# Superexchange as a rigorous lower bound: 5 electrons in 4 orbitals of the radical N#CO[CH]F with its N–C2 bond stretched to 1.35 Å

The radical C₂HFNO (SMILES N#CO[CH]F, with its heavy atoms numbered from the left), with its N–C2 bond stretched from 1.15 to 1.35 Å. We keep 5 electrons in 4 atom-centred combinations of ROHF/6-31G orbitals of the doublet, and freeze the other 32. They are 1 = s(N), 2 = p(N), 3 = p(C2), 4 = sp(C4). Only the Coulomb integrals (pp|qq) and the larger exchange integrals (pq|pq) are kept, and the mean field of the others is included in h.

H = Σ h_pq E_pq + ½ Σ (pq|rs) (E_pq E_rs − δ_qr E_ps), where E_pq = a†_p↑ a_q↑ + a†_p↓ a_q↓. It is defined by these rounded integrals, in units of 10 millihartree, with h_pq = h_qp and (pq|rs) = (qp|rs) = (rs|pq). Any others are zero.
h11 = −255, h22 = −221, h33 = −158, h44 = −112, h23 = −15, h24 = −1, h34 = 3
(11|11) = 75, (11|22) = 66, (11|33) = 30, (11|44) = 14, (22|22) = 71, (22|33) = 34, (22|44) = 15, (33|33) = 62, (33|44) = 22, (44|44) = 59
(12|12) = 12

Proved bounds are rounded outwards, and the gaps between them come from the printed numbers. Means, estimates and other approximate numbers below are rounded one at a time, so a list of them can miss its exact total in the last digit, and one that shows as zero may just be small. The bounds and gains that are used to compare choices come from unrounded coefficients, so a proof with rounded ones can differ from them. Choices that are combined are tuned again together, so their gains do not simply add.

The aim is to bound the lowest energy E of 5 electrons from below, starting from the limit of weak hopping. Write n_p = E_pp, T_pq = E_pq + E_qp and S_p for the spin in orbital p, with numbers in place of subscripts, as in T12.

## Charges, spins and hops

An exchange integral K = (pq|pq) contributes −2K S_p·S_q − ½ K n_p n_q, and also moves a pair between the occupations (n_p, n_q) = (2, 0) and (0, 2) with the amplitude K. Adding K to the energy of each of those two makes that pair hopping a square. Dropping these squares leaves
H ≥ D − 15 T23 − T24 + 3 T34 − 24 S1·S2,
where D depends only on the occupations. It is Σ h_pp n_p, plus (pp|pp) for each doubly occupied orbital, plus ((pp|qq) − ½ K) n_p n_q for each p < q, less K where they hold (2, 0) or (0, 2).

Writing the occupations of orbitals 1 to 4 in a row, D is lowest for 2111, where it is −647. If the hops t T_pq between two singly occupied orbitals lead to occupations that are higher by Δ and Δ′, second-order perturbation theory lowers their singlet by J ≈ 2t²/Δ + 2t²/Δ′. That is Anderson's superexchange, which is an estimate and not a bound.

| hop | t | rise in D | estimated J |
| --- | --- | --- | --- |
| T23 | −15 | 27 (to 2201), 26 (to 2021) | 33.97 |
| T24 | −1 | 51 (to 2210), 37 (to 2012) | 0.09 |
| T34 | 3 | 45 (to 2120), 32 (to 2102) | 0.96 |

## A trial state

H is small enough to diagonalize numerically, so we use the ground state to choose the total spin and up to six ways to pair the spins. Start from a spin state Φ with the occupations 2111, creating the electrons in the order of their orbitals. A bracket [pq] means that the spins of p and q are ↑↓ − ↓↑, and any other lone spin is up. Then mix in the hops, with amplitudes that are tuned between 0 and twice the estimate −t/Δ, and rounded:
Φ = [23]
X = 0.44 E23 + 0.35 E32 + 0.02 E24 + 0.01 E42 − 0.08 E34 − 0.08 E43
ψ = (1 + X + X²/2) Φ
Summing exactly over its determinants gives, for the main couplings and hops,
⟨S2·S3⟩ ≈ −0.55
⟨T23⟩ ≈ 1.76
The hops contribute −26.7818 to its energy and the rest of H −638.4488, both rounded up, so E ≤ −665.23.

## Completing the square on each hop

When orbitals p and q hold two electrons, T_pq connects only their singlet |s⟩ to |20⟩ and |02⟩, each with the amplitude √2. For any α, α′ > 0 take the vectors x = α|20⟩ + √2 t|s⟩ and y = α′|02⟩ + √2 t|s⟩. The nonnegative operator xx†/α + yy†/α′ is then that part of t T_pq, plus α|20⟩⟨20| + α′|02⟩⟨02| + J|s⟩⟨s|. When they hold one or three electrons, T_pq has the eigenvalues ±1, so t T_pq + |t| ≥ 0. Altogether,
t T_pq ≥ −F(n_p, n_q) − J |s⟩⟨s|, with J = 2t²/α + 2t²/α′,
where F(2, 0) = α, F(0, 2) = α′, F = |t| when n_p + n_q is odd, and F = 0 otherwise. On singly occupied orbitals |s⟩⟨s| = ¼ − S_p·S_q.

A larger α gives a smaller J, but it is taken from the energy of the ionic occupations, which mustn't sink below the rest. So α can be about Δ, less |t| for each other hop that the transfer leaves with an odd number of electrons, plus the spin energy that the transfer destroys. Occupations with two transfers limit the sum of two α, and at a fixed sum, Σ t²/α is least with each α in proportion to |t|. These values were tuned numerically, and each J is rounded up. To allow for rounding, the tuning for a proof keeps 1.5 millihartree to spare on all the occupations but those of Φ.

| hop | Σ of the sizes of the other hops at its ends | α | α′ | J |
| --- | --- | --- | --- | --- |
| T23 | 4 | 43 | 42 | 21.18 |
| T24 | 18 | 53 | 39 | 0.09 |
| T34 | 16 | 49 | 36 | 0.87 |

Now H is at least D − Σ F plus spin terms. These are −J/4 for each hop whose orbitals are both singly occupied, and the Heisenberg model
−24 S1·S2 + 21.18 S2·S3 + 0.09 S2·S4 + 0.87 S3·S4

## Bounding the spins

In 2111 only orbitals 2, 3 and 4 have spins, so concentrate on the couplings among those, and bound each of the others by itself. Each S_p·S_q lies between −¾ and ¼, which gives about −16.61. But a spin can't satisfy all its couplings at once, so split the model into clusters and bound each whole. Three spins with the couplings a, b and c have their lowest doublet at −(a + b + c)/4 − ½ √(a² + b² + c² − ab − bc − ca), because adding (a + b + c)/4 leaves an operator whose square is constant on doublets.

- 21.18 S2·S3 + 0.09 S2·S4 + 0.87 S3·S4 has a, b, c = 21.18, 0.09, 0.87, so the lowest doublet is near −15.89 and the state with all spins up near 5.54. It is at least −15.9.

With −J/4 for each hop between lone spins, summed and rounded down, the spin terms in 2111 are at least −15.9 − 5.54 = −21.44.

## Checking the occupations

An empty or doubly occupied orbital has no spin, so it drops out of its clusters, and what is left of each is bounded in the same way, rounding down. What remains is a classical problem: to find the lowest total among the 16 ways to occupy the orbitals. The closest contenders are these.

| occupations | D − D(2111) | Σ F | spin terms, at least | total |
| --- | --- | --- | --- | --- |
| 2111 | 0 | 0 | −21.44 | −21.44 |
| 2021 | 26 | 46 | 0 | −20 |
| 2201 | 27 | 47 | 0 | −20 |
| 2102 | 32 | 52 | 0 | −20 |
| 2012 | 37 | 57 | 0 | −20 |
| 2120 | 45 | 65 | 0 | −20 |
| 2210 | 51 | 71 | 0 | −20 |
| 1220 | 83 | 102 | 0 | −19 |

The other 8 have totals of at least −15. Hence E ≥ −647 − 21.44 = −668.44.

The lower bound is at most 3.21 below the upper bound. Evaluating each nonnegative part in ψ shows where that slack lies.

| part | slack |
| --- | --- |
| the squares for T23 | 0.52 |
| the squares for the weaker hops | 1.04 |
| the squares for pair hopping | 1.25 |
| the bounds on the spin terms | 0.01 |
| occupations whose total isn't the lowest | 0.39 |

## Letting α depend on the other orbitals

A transfer can cost much less once other electrons have moved, and a single α has to respect the cheapest case. The least rise in D for each of the main hops between lone spins, first from 2111 and then from any occupations with one electron at each of its ends, is: T23, 26 and −10; T24, 37 and 17; T34, 32 and 29.

The other orbitals' occupations commute with T_pq, so its squares may depend on them. When they differ from those in 2111, use other values β and β′ in place of α and α′. The singlet then costs 2t²/β + 2t²/β′, and any excess over J, rounded up, becomes F(1, 1).

With everything optimized again and nothing rounded, the bound would be about −667.95 without any β. From there, using β for one hop would gain (computed, not proved): T23, 0.00; T24, 0.00; T34, 0.00. Doing it for all of these would gain 0.00. That is too little of the gap of 3.21 to be worth a second proof.

## Result

So −668.44 ≤ E ≤ −665.23 is proved for this Hamiltonian. The window is 3.21 wide (about 32 millihartree). Diagonalizing in floating point gives E ≈ −665.34, which isn't part of the proof.

# The same method for 5 electrons in 4 orbitals of the methyleneamidogen radical with its C–H4 bond stretched to 1.55 Å

The methyleneamidogen radical (CH₂N, SMILES C=[N]), with its C–H4 bond stretched from 1.10 to 1.55 Å. We keep 5 electrons in 4 atom-centred combinations of ROHF/cc-pVDZ orbitals of the doublet, and freeze the other 10. They are 1 = sp(N), 2 = sp(C→H4), 3 = s(H4), 4 = p(N). Only the Coulomb integrals (pp|qq) and the larger exchange integrals (pq|pq) are kept, and the mean field of the others is included in h.

H = Σ h_pq E_pq + ½ Σ (pq|rs) (E_pq E_rs − δ_qr E_ps), where E_pq = a†_p↑ a_q↑ + a†_p↓ a_q↓. It is defined by these rounded integrals, in units of 5 millihartree, with h_pq = h_qp and (pq|rs) = (qp|rs) = (rs|pq). Any others are zero.
h11 = −500, h22 = −374, h33 = −294, h44 = −446, h12 = 7, h13 = −3, h14 = −1, h23 = −41, h24 = −30, h34 = 6
(11|11) = 154, (11|22) = 59, (11|33) = 38, (11|44) = 127, (22|22) = 147, (22|33) = 79, (22|44) = 70, (33|33) = 139, (33|44) = 43, (44|44) = 138
(14|14) = 18

The aim is to bound the lowest energy E of 5 electrons from below, starting from the limit of weak hopping.

## Charges, spins and hops

An exchange integral K = (pq|pq) contributes −2K S_p·S_q − ½ K n_p n_q, and also moves a pair between the occupations (n_p, n_q) = (2, 0) and (0, 2) with the amplitude K. Adding K to the energy of each of those two makes that pair hopping a square. Dropping these squares leaves
H ≥ D + 7 T12 − 3 T13 − T14 − 41 T23 − 30 T24 + 6 T34 − 36 S1·S4,
where D depends only on the occupations. It is Σ h_pp n_p, plus (pp|pp) for each doubly occupied orbital, plus ((pp|qq) − ½ K) n_p n_q for each p < q, less K where they hold (2, 0) or (0, 2).

Writing the occupations of orbitals 1 to 4 in a row, D is lowest for 2111, where it is −1338.

| hop | t | rise in D | estimated J |
| --- | --- | --- | --- |
| T12 | 7 | 112 (to 1211) | none |
| T13 | −3 | 136 (to 1121) | none |
| T14 | −1 | 54 (to 1112) | none |
| T23 | −41 | 57 (to 2201), 71 (to 2021) | 106.33 |
| T24 | −30 | 49 (to 2210), 78 (to 2012) | 59.81 |
| T34 | 6 | 79 (to 2120), 94 (to 2102) | 1.68 |

## A trial state

H is small enough to diagonalize numerically, so we use the ground state to choose the total spin and up to six ways to pair the spins. Start from a spin state Φ with the occupations 2111, creating the electrons in the order of their orbitals. A bracket [pq] means that the spins of p and q are ↑↓ − ↓↑, and any other lone spin is up. Then mix in the hops, with amplitudes that are tuned between 0 and twice the estimate −t/Δ, and rounded:
Φ = 2[23] + [24]
X = −0.08 E21 + 0.03 E31 + 0.01 E41 + 0.6 E23 + 0.53 E32 + 0.39 E24 + 0.34 E42 − 0.15 E34
ψ = (1 + X + X²/2) Φ
Summing exactly over its determinants gives, for the main couplings and hops,
⟨S2·S3⟩ ≈ −0.43, ⟨S2·S4⟩ ≈ −0.18
⟨T23⟩ ≈ 1.61, ⟨T24⟩ ≈ 0.83
The hops contribute −92.55 to its energy and the rest of H −1313.52, both rounded up, so E ≤ −1406.07.

## Completing the square on each hop

These values were tuned numerically, and each J is rounded up.

| hop | Σ of the sizes of the other hops at its ends | α | α′ | J |
| --- | --- | --- | --- | --- |
| T12 | 75 | 6 | 182 | 16.88 |
| T13 | 55 | 0.88 | 78 | 20.69 |
| T14 | 46 | 0.04 | 2.9 | 50.69 |
| T23 | 46 | 103 | 112 | 62.66 |
| T24 | 55 | 84 | 73 | 46.09 |
| T34 | 75 | 91 | 13 | 6.33 |

A hop that has an odd number of electrons in 2111 itself would lose a whole |t| there. But its two values of F need only have a product of at least t², so move most of the cost to the other side:
T12: F(1, 2) = 77 and F(2, 1) = 0.64
T13: F(1, 2) = 7.1 and F(2, 1) = 1.27
T14: F(1, 2) = 2.4 and F(2, 1) = 0.42

Now H is at least D − Σ F plus spin terms. These are −J/4 for each hop whose orbitals are both singly occupied, and the Heisenberg model
16.88 S1·S2 + 20.69 S1·S3 + 14.69 S1·S4 + 62.66 S2·S3 + 46.09 S2·S4 + 6.33 S3·S4

## Bounding the spins

In 2111 only orbitals 2, 3 and 4 have spins, so concentrate on the couplings among those, and bound each of the others by itself. Each S_p·S_q lies between −¾ and ¼, which gives about −86.31. But a spin can't satisfy all its couplings at once, so split the model into clusters and bound each whole.

- 62.66 S2·S3 + 46.09 S2·S4 + 6.33 S3·S4 has a, b, c = 62.66, 46.09, 6.33, so the lowest doublet is near −53.84 and the state with all spins up near 28.77. It is at least −53.85.

With −J/4 for each hop between lone spins, summed and rounded down, the spin terms in 2111 are at least −53.85 − 28.77 = −82.62.

## Checking the occupations

What remains is a classical problem: to find the lowest total among the 16 ways to occupy the orbitals. The closest contenders are these.

| occupations | D − D(2111) | Σ F | spin terms, at least | total |
| --- | --- | --- | --- | --- |
| 2111 | 0 | 2.33 | −82.62 | −84.95 |
| 2210 | 49 | 132.31 | 0 | −83.31 |
| 1112 | 54 | 38.4 | −100.24 | −84.64 |
| 2201 | 57 | 140.3 | 0 | −83.3 |
| 2021 | 71 | 154.42 | 0 | −83.42 |
| 2120 | 79 | 162.68 | 0 | −83.68 |
| 1211 | 112 | 148 | −50.72 | −86.72 |
| 1202 | 117 | 198.4 | 0 | −81.4 |
| 1022 | 119 | 201.5 | 0 | −82.5 |

The other 7 have totals of at least −49.27. Hence E ≥ −1338 − 86.72 = −1424.72.

The lower bound is at most 18.65 below the upper bound.

| part | slack |
| --- | --- |
| the squares for T23 | 1.50 |
| the squares for T24 | 5.62 |
| the squares for the weaker hops | 5.26 |
| the squares for pair hopping | 1.26 |
| the bounds on the spin terms | 0.36 |
| occupations whose total isn't the lowest | 4.64 |
| rounding of the total and of the rows above | 0.01 |

## Letting α depend on the other orbitals

The least rise in D for each of the main hops between lone spins, first from 2111 and then from any occupations with one electron at each of its ends, is: T23, 57 and 57; T24, 49 and −17; T34, 79 and 5.

The other orbitals' occupations commute with T_pq, so its squares may depend on them. When they differ from those in 2111, use other values β and β′ in place of α and α′.

With everything optimized again and nothing rounded, the bound would be about −1422.18 without any β. From there, using β for one hop would gain (computed, not proved): T23, 2.49; T24, 3.49; T34, 0.08. Doing it for all of these would gain 3.62. A hop can help with others though not alone, so start from all of them, and leave out each in turn, smallest gain first, if nine tenths of that total remains. Doing it for T24, and going through the proof again with rounded values, gives a bound of −1423.93 (computed). That is a gain of only 0.79, less than half of the 3.62 above, so keep the first proof, which is simpler.

## Result

So −1424.72 ≤ E ≤ −1406.07 is proved for this Hamiltonian. The window is 18.65 wide (about 93 millihartree). Diagonalizing in floating point gives E ≈ −1406.42, which isn't part of the proof.

# The same method for 5 electrons in 4 orbitals of the methyleneamidogen radical with its C–H4 bond stretched to 2.85 Å

The methyleneamidogen radical (CH₂N, SMILES C=[N]), with its C–H4 bond stretched from 1.10 to 2.85 Å. Bond lengths in Å: C–N 1.21. We keep 5 electrons in 4 atom-centred combinations of ROHF/cc-pVDZ orbitals of the doublet, and freeze the other 10. They are 1 = sp(N), 2 = sp(C), 3 = p(N), 4 = s(H4). Only the Coulomb integrals (pp|qq) and the larger exchange integrals (pq|pq) are kept, and the mean field of the others is included in h.

H = Σ h_pq E_pq + ½ Σ (pq|rs) (E_pq E_rs − δ_qr E_ps), where E_pq = a†_p↑ a_q↑ + a†_p↓ a_q↓. It is defined by these rounded integrals, in units of 5 millihartree, with h_pq = h_qp and (pq|rs) = (qp|rs) = (rs|pq). Any others are zero.
h11 = −491, h22 = −336, h33 = −435, h44 = −226, h12 = 2, h13 = 2, h23 = −34, h24 = −7, h34 = 2
(11|11) = 155, (11|22) = 61, (11|33) = 133, (11|44) = 27, (22|22) = 127, (22|33) = 72, (22|44) = 41, (33|33) = 149, (33|44) = 29, (44|44) = 126
(13|13) = 19

The aim is to bound the lowest energy E of 5 electrons from below, starting from the limit of weak hopping.

## Charges, spins and hops

An exchange integral K = (pq|pq) contributes −2K S_p·S_q − ½ K n_p n_q, and also moves a pair between the occupations (n_p, n_q) = (2, 0) and (0, 2) with the amplitude K. Adding K to the energy of each of those two makes that pair hopping a square. Dropping these squares leaves
H ≥ D + 2 T12 + 2 T13 − 34 T23 − 7 T24 + 2 T34 − 38 S1·S3,
where D depends only on the occupations. It is Σ h_pp n_p, plus (pp|pp) for each doubly occupied orbital, plus ((pp|qq) − ½ K) n_p n_q for each p < q, less K where they hold (2, 0) or (0, 2).

Writing the occupations of orbitals 1 to 4 in a row, D is lowest for 2111, where it is −1259.

| hop | t | rise in D | estimated J |
| --- | --- | --- | --- |
| T12 | 2 | 89.5 (to 1211) | none |
| T13 | 2 | 63 (to 1121) | none |
| T23 | −34 | 22 (to 2201), 91 (to 2021) | 130.50 |
| T24 | −7 | 87 (to 2210), 84 (to 2012) | 2.29 |
| T34 | 2 | 135 (to 2120), 63 (to 2102) | 0.19 |

## A trial state

H is small enough to diagonalize numerically, so we use the ground state to choose the total spin and up to six ways to pair the spins. Start from a spin state Φ with the occupations 2111, creating the electrons in the order of their orbitals. A bracket [pq] means that the spins of p and q are ↑↓ − ↓↑, and any other lone spin is up. Then mix in the hops, with amplitudes that are tuned between 0 and twice the estimate −t/Δ, and rounded:
Φ = [23]
X = −0.04 E21 − 0.05 E31 + 0.56 E23 + 0.35 E32 + 0.1 E24 + 0.09 E42 − 0.01 E34 − 0.01 E43
ψ = (1 + X + X²/2) Φ
Summing exactly over its determinants gives, for the main couplings and hops,
⟨S2·S3⟩ ≈ −0.52
⟨T23⟩ ≈ 1.80
The hops contribute −62.10 to its energy and the rest of H −1241.64, both rounded up, so E ≤ −1303.74.

## Completing the square on each hop

These values were tuned numerically, and each J is rounded up.

| hop | Σ of the sizes of the other hops at its ends | α | α′ | J |
| --- | --- | --- | --- | --- |
| T12 | 43 | 0.13 | 7.4 | 62.62 |
| T13 | 38 | 0.1 | 12 | 80.67 |
| T23 | 13 | 66 | 135 | 52.16 |
| T24 | 38 | 103 | 39 | 3.47 |
| T34 | 43 | 43 | 74 | 0.3 |

A hop that has an odd number of electrons in 2111 itself would lose a whole |t| there. But its two values of F need only have a product of at least t², so move most of the cost to the other side:
T12: F(1, 2) = 50 and F(2, 1) = 0.08
T13: F(1, 2) = 14 and F(2, 1) = 0.29

Now H is at least D − Σ F plus spin terms. These are −J/4 for each hop whose orbitals are both singly occupied, and the Heisenberg model
62.62 S1·S2 + 42.67 S1·S3 + 52.16 S2·S3 + 3.47 S2·S4 + 0.3 S3·S4

## Bounding the spins

In 2111 only orbitals 2, 3 and 4 have spins, so concentrate on the couplings among those, and bound each of the others by itself. Each S_p·S_q lies between −¾ and ¼, which gives about −41.95. But a spin can't satisfy all its couplings at once, so split the model into clusters and bound each whole.

- 52.16 S2·S3 + 3.47 S2·S4 + 0.3 S3·S4 has a, b, c = 52.16, 3.47, 0.3, so the lowest doublet is near −39.16 and the state with all spins up near 13.98. It is at least −39.16.

With −J/4 for each hop between lone spins, summed and rounded down, the spin terms in 2111 are at least −39.16 − 13.99 = −53.15.

## Checking the occupations

What remains is a classical problem: to find the lowest total among the 16 ways to occupy the orbitals. The closest contenders are these.

| occupations | D − D(2111) | Σ F | spin terms, at least | total |
| --- | --- | --- | --- | --- |
| 2111 | 0 | 0.37 | −53.15 | −53.52 |
| 2201 | 22 | 75.1 | 0 | −53.1 |
| 1121 | 63 | 50 | −66.11 | −53.11 |
| 2102 | 63 | 115.18 | 0 | −52.18 |
| 2210 | 87 | 139.29 | 0 | −52.29 |
| 1211 | 89.5 | 91 | −52.49 | −53.99 |
| 2021 | 91 | 144.13 | 0 | −53.13 |
| 1112 | 121.5 | 9 | −166.97 | −54.47 |
| 1022 | 138 | 190 | 0 | −52 |
| 1220 | 159 | 210 | 0 | −51 |

The other 6 have totals of at least 8.58. Hence E ≥ −1259 − 54.47 = −1313.47.

The lower bound is at most 9.73 below the upper bound.

| part | slack |
| --- | --- |
| the squares for T23 | 1.21 |
| the squares for the weaker hops | 3.07 |
| the squares for pair hopping | 4.18 |
| the bounds on the spin terms | 0.02 |
| occupations whose total isn't the lowest | 1.23 |
| rounding of the total and of the rows above | 0.02 |

## Letting α depend on the other orbitals

The least rise in D for each of the main hops between lone spins, first from 2111 and then from any occupations with one electron at each of its ends, is: T23, 22 and 16.5; T24, 84 and 75; T34, 63 and 63.

The other orbitals' occupations commute with T_pq, so its squares may depend on them. When they differ from those in 2111, use other values β and β′ in place of α and α′.

With everything optimized again and nothing rounded, the bound would be about −1312.33 without any β. From there, using β for one hop would gain (computed, not proved): T23, 0.32; T24, 0.35; T34, 0.02. Doing it for all of these would gain 0.37. That is too little of the gap of 9.73 to be worth a second proof.

## Result

So −1313.47 ≤ E ≤ −1303.74 is proved for this Hamiltonian. The window is 9.73 wide (about 49 millihartree). Diagonalizing in floating point gives E ≈ −1304.07, which isn't part of the proof.

# The same method for 8 electrons in 6 orbitals of cyclopentadienone

Cyclopentadienone (C₅H₄O, SMILES O=C1C=CC=C1, with its heavy atoms numbered from the left). It lies in the yz plane. Bond lengths in Å: O–C2 1.20; C3–C4 1.33. We keep 8 electrons in 6 atom-centred combinations of RHF/6-31G orbitals, and freeze the other 34. They are 1 = sp(O), 2 = px(O), 3 = px(C2), 4 = py(O), 5 = px(C3), 6 = px(C4). Only the Coulomb integrals (pp|qq) and the larger exchange integrals (pq|pq) are kept, and the mean field of the others is included in h.

H = Σ h_pq E_pq + ½ Σ (pq|rs) (E_pq E_rs − δ_qr E_ps), where E_pq = a†_p↑ a_q↑ + a†_p↓ a_q↓. It is defined by these rounded integrals, in units of 10 millihartree, with h_pq = h_qp and (pq|rs) = (qp|rs) = (rs|pq). Any others are zero.
h11 = −451, h22 = −415, h33 = −264, h44 = −412, h55 = −201, h66 = −164, h23 = −18, h25 = 1, h26 = 1, h35 = −11, h36 = 2, h56 = −16
(11|11) = 88, (11|22) = 74, (11|33) = 32, (11|44) = 72, (11|55) = 19, (11|66) = 14, (22|22) = 81, (22|33) = 37, (22|44) = 70, (22|55) = 21, (22|66) = 15, (33|33) = 65, (33|44) = 37, (33|55) = 31, (33|66) = 22, (44|44) = 75, (44|55) = 21, (44|66) = 15, (55|55) = 61, (55|66) = 33, (66|66) = 61
(12|12) = 12, (14|14) = 11, (24|24) = 4

The aim is to bound the lowest energy E of 8 electrons from below, starting from the limit of weak hopping.

## Charges, spins and hops

An exchange integral K = (pq|pq) contributes −2K S_p·S_q − ½ K n_p n_q, and also moves a pair between the occupations (n_p, n_q) = (2, 0) and (0, 2) with the amplitude K. Adding K to the energy of each of those two makes that pair hopping a square. Dropping these squares leaves
H ≥ D − 18 T23 + T25 + T26 − 11 T35 + 2 T36 − 16 T56 − 24 S1·S2 − 22 S1·S4 − 8 S2·S4,
where D depends only on the occupations. It is Σ h_pp n_p, plus (pp|pp) for each doubly occupied orbital, plus ((pp|qq) − ½ K) n_p n_q for each p < q, less K where they hold (2, 0) or (0, 2).

Writing the occupations of orbitals 1 to 6 in a row, D is lowest for 211211, where it is −1634.

| hop | t | rise in D | estimated J |
| --- | --- | --- | --- |
| T23 | −18 | 10 (to 220211), 46 (to 202211) | 78.89 |
| T25 | 1 | 26 (to 221201), 58 (to 201221) | 0.11 |
| T26 | 1 | 32 (to 221210), 64 (to 201212) | 0.09 |
| T35 | −11 | 34 (to 212201), 30 (to 210221) | 15.18 |
| T36 | 2 | 43 (to 212210), 39 (to 210212) | 0.39 |
| T56 | −16 | 28 (to 211220), 28 (to 211202) | 36.57 |

## A trial state

H is small enough to diagonalize numerically, so we use the ground state to choose the total spin and up to six ways to pair the spins. Start from a spin state Φ with the occupations 211211, creating the electrons in the order of their orbitals. A bracket [pq] means that the spins of p and q are ↑↓ − ↓↑. Then mix in the hops, with amplitudes that are tuned between 0 and twice the estimate −t/Δ, and rounded:
Φ = 10[23][56] − [25][36]
X = 0.65 E23 + 0.21 E32 − 0.08 E25 − 0.06 E26 − 0.03 E62 + 0.21 E35 + 0.18 E53 − 0.1 E63 + 0.39 E56 + 0.35 E65
ψ = (1 + X + X²/2) Φ
Summing exactly over its determinants gives, for the main couplings and hops,
⟨S2·S3⟩ ≈ −0.49, ⟨S3·S5⟩ ≈ −0.04, ⟨S5·S6⟩ ≈ −0.55
⟨T23⟩ ≈ 1.60, ⟨T35⟩ ≈ 0.39, ⟨T56⟩ ≈ 1.63
The hops contribute −59.248 to its energy and the rest of H −1621.723, both rounded up, so E ≤ −1680.97.

## Completing the square on each hop

These values were tuned numerically, and each J is rounded up.

| hop | Σ of the sizes of the other hops at its ends | α | α′ | J |
| --- | --- | --- | --- | --- |
| T23 | 15 | 33 | 60 | 30.44 |
| T25 | 46 | 8 | 11 | 0.44 |
| T26 | 37 | 1.6 | 2.2 | 2.16 |
| T35 | 37 | 24 | 18 | 23.53 |
| T36 | 46 | 23 | 16 | 0.85 |
| T56 | 15 | 43 | 45 | 23.29 |

Now H is at least D − Σ F plus spin terms. These are −J/4 for each hop whose orbitals are both singly occupied, and the Heisenberg model
−24 S1·S2 − 22 S1·S4 + 30.44 S2·S3 − 8 S2·S4 + 0.44 S2·S5 + 2.16 S2·S6 + 23.53 S3·S5 + 0.85 S3·S6 + 23.29 S5·S6

## Bounding the spins

In 211211 only orbitals 2, 3, 5 and 6 have spins, so concentrate on the couplings among those, and bound each of the others by itself. Each S_p·S_q lies between −¾ and ¼, which gives about −60.53. But a spin can't satisfy all its couplings at once, so split the model into clusters and bound each whole. The formula for three spins also gives the lowest singlet of four spins, with a, b, c = J12 + J34, J13 + J24, J14 + J23 in terms of their couplings. Every level of four spins that isn't a singlet appears among the four states with one spin down.

- 30.44 S2·S3 + 0.44 S2·S5 + 2.16 S2·S6 + 23.53 S3·S5 + 0.85 S3·S6 + 23.29 S5·S6 has a, b, c = 53.73, 1.29, 25.69, so the lowest singlet is near −42.90, the lowest state with one spin down near −24.04 and the state with all spins up near 20.18. It is at least −42.91.

With −J/4 for each hop between lone spins, summed and rounded down, the spin terms in 211211 are at least −42.91 − 20.18 = −63.09.

## Checking the occupations

What remains is a classical problem: to find the lowest total among the 90 ways to occupy the orbitals. The closest contenders are these.

| occupations | D − D(211211) | Σ F | spin terms, at least | total |
| --- | --- | --- | --- | --- |
| 211211 | 0 | 0 | −63.09 | −63.09 |
| 220211 | 10 | 48 | −23.3 | −61.3 |
| 211220 | 28 | 58 | −30.44 | −60.44 |
| 211202 | 28 | 60 | −30.44 | −62.44 |
| 220220 | 35 | 95.6 | 0 | −60.6 |
| 220202 | 41 | 102 | 0 | −61 |
| 202202 | 71 | 131.2 | 0 | −60.2 |
| 202220 | 77 | 137 | 0 | −60 |

The other 82 have totals of at least −52.3. Hence E ≥ −1634 − 63.09 = −1697.09.

The lower bound is at most 16.12 below the upper bound.

| part | slack |
| --- | --- |
| the squares for T23 | 2.69 |
| the squares for T35 | 5.05 |
| the squares for T56 | 1.67 |
| the squares for the weaker hops | 3.30 |
| the squares for pair hopping | 0.50 |
| the bounds on the spin terms | 0.61 |
| occupations whose total isn't the lowest | 2.31 |
| rounding of the total and of the rows above | −0.01 |

## Letting α depend on the other orbitals

The least rise in D for each of the main hops between lone spins, first from 211211 and then from any occupations with one electron at each of its ends, is: T23, 10 and −91; T25, 26 and −96; T26, 32 and −85; T35, 30 and 3; T36, 39 and 15; T56, 28 and 23.

The other orbitals' occupations commute with T_pq, so its squares may depend on them. When they differ from those in 211211, use other values β and β′ in place of α and α′.

With everything optimized again and nothing rounded, the bound would be about −1696.05 without any β. From there, using β for one hop would gain (computed, not proved): T23, 0.79; T25, 0.03; T26, 0.94; T35, 2.38; T36, 0.03; T56, 0.44. Doing it for all of these would gain 2.43. A hop can help with others though not alone, so start from all of them, and leave out each in turn, smallest gain first, if nine tenths of that total remains. Do it for T35.

| hop | α | α′ | J | β, β′ and F(1, 1) |
| --- | --- | --- | --- | --- |
| T23 | 29 | 65 | 32.32 | none |
| T25 | 10 | 10 | 0.4 | none |
| T26 | 5.9 | 5.9 | 0.68 | none |
| T35 | 55 | 51 | 9.15 | 18, 18, 17.74 |
| T36 | 20 | 20 | 0.8 | none |
| T56 | 40 | 40 | 25.6 | none |

The clusters become
- 32.32 S2·S3 + 0.4 S2·S5 + 0.68 S2·S6 + 9.15 S3·S5 + 0.8 S3·S6 + 25.6 S5·S6 has a, b, c = 57.92, 1.2, 9.83, so the lowest singlet is near −43.71, the lowest state with one spin down near −18.95 and the state with all spins up near 17.24. It is at least −43.71.

With −J/4 for each hop between lone spins, summed and rounded down, the spin terms in 211211 are at least −43.71 − 17.24 = −60.95.

| occupations | D − D(211211) | Σ F | spin terms, at least | total |
| --- | --- | --- | --- | --- |
| 211211 | 0 | 0 | −60.95 | −60.95 |
| 221111 | 6 | 37.74 | −28.71 | −60.45 |
| 220211 | 10 | 44 | −25.6 | −59.6 |
| 211220 and one more with the same numbers | 28 | 55 | −32.32 | −59.32 |
| 210221 | 30 | 88 | −0.68 | −58.68 |
| 212201 | 34 | 92 | −0.68 | −58.68 |
| 220220 | 35 | 92.9 | 0 | −57.9 |
| 220202 | 41 | 99 | 0 | −58 |
| 202211 | 46 | 80 | −25.6 | −59.6 |
| 202220 | 77 | 135 | 0 | −58 |

The other 79 have totals of at least −57.9. Hence E ≥ −1634 − 60.95 = −1694.95.

The lower bound is at most 13.98 below the upper bound.

| part | slack |
| --- | --- |
| the squares for T23 | 2.92 |
| the squares for T35 | 3.01 |
| the squares for T56 | 2.46 |
| the squares for the weaker hops | 3.56 |
| the squares for pair hopping | 0.50 |
| the bounds on the spin terms | 0.01 |
| occupations whose total isn't the lowest | 1.52 |

## Result

So −1694.95 ≤ E ≤ −1680.97 is proved for this Hamiltonian. The window is 13.98 wide (about 140 millihartree). Diagonalizing in floating point gives E ≈ −1683.25, which isn't part of the proof.